From DQ towards DQG, one inequality at a time: the H₆²⁺ star at 3 Å, (4e, 6o)

The 6 protons are one at the centre (last) and 5 equally spaced on a circle of radius 3 Å about it. H is the Coulomb Hamiltonian of 4 electrons in all 6 orbitals of STO-6G, taken as natural orbitals of the lowest ¹A₁. This finite model is defined by its integrals in double precision, and its lower bounds say nothing about the continuum.

Orbitals (C2v labels; main atomic weights):
1 (a₁): σ; H6 1s 46%, H2/H5 1s 24%, H3/H4 1s 20%
2 (a₁): σ*; H6 1s 51%, H2/H5 1s 38%
3 (b₂): nonbonding; H2/H5 1s 89%, H3/H4 1s 11%
4 (a₁): nonbonding; H3/H4 1s 70%, H1 1s 20%
5 (b₂): nonbonding; H3/H4 1s 89%, H2/H5 1s 11%
6 (a₁): nonbonding; H1 1s 64%, H2/H5 1s 30%

The determinant Φ with occupations |220000⟩ lies at −1.1585 hartree. E is H's lowest singlet eigenvalue, in millihartree (mEh) from there, and −E will be called the correlation energy. Starting from the DQ lower bound, how much does each short violated inequality of type G buy?

Energy bounds are rounded outwards (lower ones down, upper ones up). The gaps and percentages that follow come from the printed numbers.

⟨H⟩ is linear in the one- and two-electron density matrices (the moments), so its minimum under conditions that every state obeys is a lower bound, here certified in interval arithmetic. The minimizing moments are called the optimum. With annihilators a, occupations n = a†a and their total N, ⟨B†B⟩ ≥ 0 for any linear combination B of monomials aa (D), a†a† (Q) or a†a (G). The moments are spin-invariant, and obey the sum rules ⟨X(N − 4)⟩ = ⟨XS_z⟩ = 0 for X = 1 or a†a.

Full CI (57 ¹A₁ functions) gives a state Ψ with the leading weights |210100⟩ 0.215, |102100⟩ 0.121, |120100⟩ 0.112, |201010⟩ 0.111, |012100⟩ 0.096, |200101⟩ 0.069 and occupations 1.171, 0.837, 0.737, 0.722, 0.277, 0.255. Φ has little weight in it, so the correlation energy here includes a change of configuration. Another singlet has practically the same energy, so an optimum may resemble a mixture of states more than Ψ. Ψ proves E ≤ −641.75 and is numerically exact, so a lower bound's gap to that is its own slack. DQ gives E ≥ −735.4, a gap of 15% of the correlation energy, and DQG gives E ≥ −653.87 (1.9%, in 0.1 s). Each step below finds a few monomials that expose a violation in the last optimum, imposes the condition on all their combinations (a small block of its matrix), and minimizes again. Progress is given as a share of the way from DQ to DQG. Moments are uncertified, and those of the DQ optimum include the occupations 0.993, 0.177, 0.814, 0.791, 0.620, 0.606.

Step 1. The optimum violates G on orbitals 3, 4 [nonbonding]. Take B₁ = a†₄↑a₄↓ and B₂ = a†₃↑a₃↓.
rounded mean of | Ψ | DQ
B₁†B₁ = (1−n₄↑)n₄↓ = n₄↓ − n₄↑n₄↓ | 0.341 | 0.136
B₂†B₂ = (1−n₃↑)n₃↓ = n₃↓ − n₃↑n₃↓ | 0.127 | 0.062
B₁†B₂ = a†₄↓a₄↑a†₃↑a₃↓ = a†₃↑a†₄↓a₄↑a₃↓ | 0.000 | −0.147
In the last column the cross term's size exceeds the Cauchy–Schwarz limit √(0.136×0.062) = 0.092. For B = B₁ + B₂, ⟨B†B⟩ = 0.136 + 0.062 − 2×0.147 = −0.096, against 0.468 in Ψ. Then E ≥ −735.4, with no visible gain.

Step 2. The optimum violates G on orbitals 1 [σ] and 4, 6 [nonbonding]. Take B₁ = a†₁↑a₆↓ and B₂ = a†₄↑a₆↓.
rounded mean of | Ψ | after step 1
B₁†B₁ = (1−n₁↑)n₆↓ = n₆↓ − n₁↑n₆↓ | 0.062 | 0.094
B₂†B₂ = (1−n₄↑)n₆↓ = n₆↓ − n₄↑n₆↓ | 0.063 | 0.052
B₁†B₂ = −n₆↓a†₄↑a₁↑ | 0.006 | 0.168
In the last column the cross term's size exceeds the Cauchy–Schwarz limit √(0.094×0.052) = 0.070. For B = B₁ − B₂, ⟨B†B⟩ = 0.094 + 0.052 − 2×0.168 = −0.190, against 0.113 in Ψ. Then E ≥ −735.3, up by 0.1, and 0.1% of the way.

Step 3. The optimum violates G on orbitals 1 [σ] and 3, 4, 5 [nonbonding]. Take B₁ = a†₃↓a₁↓, B₂ = a†₄↓a₅↓ and B₃ = a†₁↑a₃↑.
rounded mean of | Ψ | after step 2
B₁†B₁ = n₁↓(1−n₃↓) = n₁↓ − n₁↓n₃↓ | 0.441 | 0.317
B₂†B₂ = (1−n₄↓)n₅↓ = n₅↓ − n₄↓n₅↓ | 0.136 | 0.226
B₃†B₃ = (1−n₁↑)n₃↑ = n₃↑ − n₁↑n₃↑ | 0.224 | 0.221
B₁†B₂ = a†₁↓a₃↓a†₄↓a₅↓ = a†₁↓a†₄↓a₅↓a₃↓ | −0.022 | 0.057
B₁†B₃ = a†₁↓a₃↓a†₁↑a₃↑ = a†₁↑a†₁↓a₃↓a₃↑ | −0.148 | −0.292
B₂†B₃ = a†₅↓a₄↓a†₁↑a₃↑ = a†₁↑a†₅↓a₄↓a₃↑ | 0.007 | 0.156
For B = B₁ − B₂ + B₃, the last column gives ⟨B†B⟩ = 0.317 + 0.226 + 0.221 − 2×0.057 − 2×0.292 − 2×0.156 = −0.246, against 0.535 in Ψ. Then E ≥ −735.2, up by 0.1, and 0.2% of the way.

Step 4. The optimum violates G on orbitals 1 [σ] and 4 [nonbonding]. Take B₁ = a†₄↓a₁↓ and B₂ = a†₁↑a₄↑.
rounded mean of | Ψ | after step 3
B₁†B₁ = n₁↓(1−n₄↓) = n₁↓ − n₁↓n₄↓ | 0.440 | 0.268
B₂†B₂ = (1−n₁↑)n₄↑ = n₄↑ − n₁↑n₄↑ | 0.215 | 0.172
B₁†B₂ = a†₁↓a₄↓a†₁↑a₄↑ = a†₁↑a†₁↓a₄↓a₄↑ | −0.016 | −0.296
In the last column the cross term's size exceeds the Cauchy–Schwarz limit √(0.268×0.172) = 0.215. For B = B₁ + B₂, ⟨B†B⟩ = 0.268 + 0.172 − 2×0.296 = −0.152, against 0.623 in Ψ. Then E ≥ −735.2, with no visible gain.

Step 5. The optimum violates G on orbitals 1 [σ] and 4, 6 [nonbonding]. Take B₁ = a†₄↓a₁↓, B₂ = a†₁↑a₄↑ and B₃ = a†₄↓a₆↓.
rounded mean of | Ψ | after step 4
B₁†B₁ = n₁↓(1−n₄↓) = n₁↓ − n₁↓n₄↓ | 0.440 | 0.342
B₂†B₂ = (1−n₁↑)n₄↑ = n₄↑ − n₁↑n₄↑ | 0.215 | 0.242
B₃†B₃ = (1−n₄↓)n₆↓ = n₆↓ − n₄↓n₆↓ | 0.122 | 0.191
B₁†B₂ = a†₁↓a₄↓a†₁↑a₄↑ = a†₁↑a†₁↓a₄↓a₄↑ | −0.016 | −0.288
B₁†B₃ = (1 − n₄↓)a†₁↓a₆↓ | −0.013 | −0.050
B₂†B₃ = a†₄↑a₁↑a†₄↓a₆↓ = a†₄↑a†₄↓a₆↓a₁↑ | 0.004 | −0.184
For B = B₁ + B₂ + B₃, the last column gives ⟨B†B⟩ = 0.342 + 0.242 + 0.191 − 2×0.288 − 2×0.050 − 2×0.184 = −0.269, against 0.727 in Ψ. Then E ≥ −734.8, up by 0.4, and 0.7% of the way.

Step 6. The optimum violates G on orbitals 1 [σ] and 3, 6 [nonbonding]. Take B₁ = a†₃↓a₁↓, B₂ = a†₃↓a₆↓ and B₃ = a†₁↑a₃↑.
rounded mean of | Ψ | after step 5
B₁†B₁ = n₁↓(1−n₃↓) = n₁↓ − n₁↓n₃↓ | 0.441 | 0.320
B₂†B₂ = (1−n₃↓)n₆↓ = n₆↓ − n₃↓n₆↓ | 0.114 | 0.242
B₃†B₃ = (1−n₁↑)n₃↑ = n₃↑ − n₁↑n₃↑ | 0.224 | 0.211
B₁†B₂ = (1 − n₃↓)a†₁↓a₆↓ | −0.007 | 0.105
B₁†B₃ = a†₁↓a₃↓a†₁↑a₃↑ = a†₁↑a†₁↓a₃↓a₃↑ | −0.148 | −0.213
B₂†B₃ = a†₆↓a₃↓a†₁↑a₃↑ = a†₁↑a†₆↓a₃↓a₃↑ | 0.036 | 0.164
For B = B₁ − B₂ + B₃, the last column gives ⟨B†B⟩ = 0.320 + 0.242 + 0.211 − 2×0.105 − 2×0.213 − 2×0.164 = −0.191, against 0.425 in Ψ. Then E ≥ −734.6, up by 0.2, and 1.0% of the way.

Step 7. The optimum violates G on orbitals 1 [σ], 2 [σ*] and 3, 4, 5 [nonbonding]. Take B₁ = a†₄↓a₅↓, B₂ = a†₁↑a₃↑ and B₃ = a†₃↓a₂↓.
rounded mean of | Ψ | after step 6
B₁†B₁ = (1−n₄↓)n₅↓ = n₅↓ − n₄↓n₅↓ | 0.136 | 0.263
B₂†B₂ = (1−n₁↑)n₃↑ = n₃↑ − n₁↑n₃↑ | 0.224 | 0.230
B₃†B₃ = n₂↓(1−n₃↓) = n₂↓ − n₂↓n₃↓ | 0.333 | 0.046
B₁†B₂ = a†₅↓a₄↓a†₁↑a₃↑ = a†₁↑a†₅↓a₄↓a₃↑ | 0.007 | 0.146
B₁†B₃ = a†₅↓a₄↓a†₃↓a₂↓ = a†₃↓a†₅↓a₄↓a₂↓ | −0.013 | 0.045
B₂†B₃ = a†₃↑a₁↑a†₃↓a₂↓ = a†₃↑a†₃↓a₂↓a₁↑ | −0.145 | −0.115
For B = B₁ − B₂ − 2B₃, the last column gives ⟨B†B⟩ = 0.263 + 0.230 + 4×0.046 − 2×0.146 − 4×0.045 − 4×0.115 = −0.255, against 1.150 in Ψ. Then E ≥ −733.9, up by 0.7, and 1.8% of the way.

Step 8. The optimum violates G on orbitals 1 [σ], 2 [σ*] and 3, 4, 5 [nonbonding]. Take B₁ = a†₅↑a₃↓, B₂ = a†₄↑a₂↓ and B₃ = a†₁↑a₂↓.
rounded mean of | Ψ | after step 7
B₁†B₁ = n₃↓(1−n₅↑) = n₃↓ − n₃↓n₅↑ | 0.247 | 0.155
B₂†B₂ = n₂↓(1−n₄↑) = n₂↓ − n₂↓n₄↑ | 0.170 | 0.053
B₃†B₃ = (1−n₁↑)n₂↓ = n₂↓ − n₁↑n₂↓ | 0.232 | 0.033
B₁†B₂ = a†₃↓a₅↑a†₄↑a₂↓ = −a†₃↓a†₄↑a₅↑a₂↓ | −0.010 | −0.072
B₁†B₃ = a†₃↓a₅↑a†₁↑a₂↓ = a†₁↑a†₃↓a₅↑a₂↓ | 0.002 | 0.047
B₂†B₃ = −n₂↓a†₁↑a₄↑ | 0.030 | 0.039
For B = B₁ + B₂ − B₃, the last column gives ⟨B†B⟩ = 0.155 + 0.053 + 0.033 − 2×0.072 − 2×0.047 − 2×0.039 = −0.075, against 0.565 in Ψ. Then E ≥ −733.7, up by 0.2, and 2.1% of the way.

Step 9. The optimum violates G on orbitals 1 [σ] and 4, 6 [nonbonding]. Take B₁ = a†₄↓a₁↓, B₂ = n₆↓ and B₃ = a†₁↑a₄↑.
rounded mean of | Ψ | after step 8
B₁†B₁ = n₁↓(1−n₄↓) = n₁↓ − n₁↓n₄↓ | 0.440 | 0.369
B₂†B₂ = n₆↓ | 0.128 | 0.283
B₃†B₃ = (1−n₁↑)n₄↑ = n₄↑ − n₁↑n₄↑ | 0.215 | 0.257
B₁†B₂ = n₆↓a†₁↓a₄↓ | −0.003 | −0.101
B₁†B₃ = a†₁↓a₄↓a†₁↑a₄↑ = a†₁↑a†₁↓a₄↓a₄↑ | −0.016 | −0.247
B₂†B₃ = n₆↓a†₁↑a₄↑ | −0.006 | −0.127
For B = 2B₁ + 2B₂ + 3B₃, the last column gives ⟨B†B⟩ = 4×0.369 + 4×0.283 + 9×0.257 − 8×0.101 − 12×0.247 − 12×0.127 = −0.375, against 3.919 in Ψ. Then E ≥ −733.6, up by 0.1, and 2.2% of the way.

Step 10. The optimum violates G on orbitals 1 [σ] and 3, 4, 5, 6 [nonbonding]. Take B₁ = a†₅↑a₃↓, B₂ = a†₄↑a₆↓ and B₃ = a†₁↑a₆↓.
rounded mean of | Ψ | after step 9
B₁†B₁ = n₃↓(1−n₅↑) = n₃↓ − n₃↓n₅↑ | 0.247 | 0.223
B₂†B₂ = (1−n₄↑)n₆↓ = n₆↓ − n₄↑n₆↓ | 0.063 | 0.168
B₃†B₃ = (1−n₁↑)n₆↓ = n₆↓ − n₁↑n₆↓ | 0.062 | 0.091
B₁†B₂ = a†₃↓a₅↑a†₄↑a₆↓ = a†₃↓a†₄↑a₆↓a₅↑ | 0.023 | 0.012
B₁†B₃ = a†₃↓a₅↑a†₁↑a₆↓ = −a†₁↑a†₃↓a₆↓a₅↑ | −0.001 | −0.083
B₂†B₃ = −n₆↓a†₁↑a₄↑ | 0.006 | 0.123
For B = B₁ − B₂ + 2B₃, the last column gives ⟨B†B⟩ = 0.223 + 0.168 + 4×0.091 − 2×0.012 − 4×0.083 − 4×0.123 = −0.093, against 0.484 in Ψ. Then E ≥ −733.5, up by 0.1, and 2.3% of the way.

Some later steps, taken in the same way:
step | type | the block's lowest eigenvalue | E ≥ | of the way | gap over −E
15 | G | −0.0036 | −733.4 | 2.5% | 14%

At step 10, withdrawing the block of step 1, 2, 3, 4, 5, 6, 7, 8, 9 or 10 would cost under 0.1, under 0.1, 0.1, under 0.1, 0.3, 0.2, 0.9, 0.3, 0.1 or 0.1 mEh. After step 15 the search finds nothing more to add. After step 15, the whole matrix still has an eigenvalue of −0.63 in G.